Bound states of a waveguide link with two leads

· · · A · · ·
· · · B · · ·
· · · C D · ↑
· E F G H I J
← K L · M · ·
· · N · · · ·

A to N are unit squares. Each arrow continues its row or column to infinity. With hard walls, bound the eigenvalues λₙ of −∇² below the continuum.

Bounds are rounded outwards (lower ones down, upper ones up). Gaps and binding energies come from the printed numbers.

The leads are 1 wide, so the continuum's edge is π² = 9.869604. Cutting off the leads and separating these pieces, with Neumann conditions on all sides that aren't entirely wall, can only lower any level that lies below the edge:

piece | size | hard on | levels/π²
AB | 1×2 | left, right, top | too high: 1 + (1/4)² = 17/16
CD | 2×1 | left, right | (1/2)² + 0 = 1/4; too high: 1 + 0 = 1
EK | 1×2 | bottom, top | 0 + (1/2)² = 1/4; too high: 0 + 1 = 1
FL | 1×2 | top | 0 + (1/4)² = 1/16; 0 + (3/4)² = 9/16; too high: 1 + (1/4)² = 17/16
GH | 2×1 | no side | 0 + 0 = 0; (1/2)² + 0 = 1/4; too high: 0 + 1 = 1
I | 1×1 | bottom, top | too high: 0 + 1 = 1
J | 1×1 | right, bottom | (1/2)² + (1/2)² = 1/2; too high: (1/2)² + (3/2)² = 5/2
M, N | 1×1 | left, right, bottom | too high: 1 + (1/2)² = 5/4

With seven values below 1, at most seven levels lie there. Hard walls around CDGH (2×2, with 1/2) and EFKL (2×2, with 1/2) prove at least two.

Cut each lead off. A hard wall at the cut raises the levels. A Robin wall with the coefficient κ = √(t − ε), where t is that lead's threshold, can only lower any level that lies below the energy ε. With ε at the edge, finite elements (Lehmann–Goerisch from below, Ritz from above) bracket the count:

lead kept, in widths | Robin levels ≥ | hard levels ≤ | count | time
0 | 3.917, 4.190, 7.834, 8.481, 8.681, 10.04 | 3.980, 4.534, 8.055, 9.471, 10.39 | 4 to 5 | 0.7 s
1/2 | 3.962, 4.353, 7.983, 8.902, 9.066, 10.06 | 3.966, 4.383, 8.019, 9.210, 10.04 | 4 to 5 | 0.6 s
3/2 | 3.964, 4.367, 8.001, 9.013, 9.276, 10.03 | 3.965, 4.369, 8.005, 9.063, 9.450, 10.16 | 5 | 0.7 s

Putting ε at each level gives the lower bounds below, and trial tails that decay at the rate κ give the upper ones. Binding is the edge minus the upper bound.

n | κ | lower | upper | binding/edge | gap/binding
1 | 2.429 | 3.96400 | 3.96418 | 59.8% | 0.0030%
2 | 2.345 | 4.36805 | 4.36808 | 55.7% | 0.00055%
3 | 1.366 | 8.00246 | 8.00280 | 18.9% | 0.018%
4 | 0.9123 | 9.03699 | 9.03708 | 8.44% | 0.011%
5 | 0.7227 | 9.34666 | 9.34711 | 5.29% | 0.086%

So exactly five levels lie below the edge. The maps give the trial probabilities in percent (uncertified), with the sign of ψ, or ± where both signs matter.

n = 1, with under 1% in the leads:
 ·  · <1  ·  ·  ·
 ·  · <1  ·  ·  ·
 ·  · 18 16  ·  ·
 3  6 22 26  1 <1
 3  4  ·  1  ·  ·
 · <1  ·  ·  ·  ·

n = 2, with 1% in the leads:
  ·   ·  <1   ·   ·   ·
  ·   ·  <1   ·   ·   ·
  ·   ·  −3  −4   ·   ·
+17 +19  −3  −6  <1  <1
+23 +23   ·  <1   ·   ·
  ·  +1   ·   ·   ·   ·

n = 3, with 1% in the leads:
  ·   ·  <1   ·   ·   ·
  ·   ·  −4   ·   ·   ·
  ·   · −22  ±3   ·   ·
 <1  −2  −7 +38 +12  +3
 +1  <1   ·  +7   ·   ·
  ·  <1   ·   ·   ·   ·

n = 4, with 11% in the leads:
  ·   ·  <1   ·   ·   ·
  ·   ·  −3   ·   ·   ·
  ·   ·  −8  −7   ·   ·
 ±3 +26 +15  ±1  <1  <1
−23  ±3   ·  <1   ·   ·
  ·  <1   ·   ·   ·   ·

n = 5, with 34% in the leads:
  ·   ·  <1   ·   ·   ·
  ·   ·  +1   ·   ·   ·
  ·   ·  +3  <1   ·   ·
 <1  <1  <1  −3 +13 +45
 <1  <1   ·  −1   ·   ·
  ·  <1   ·   ·   ·   ·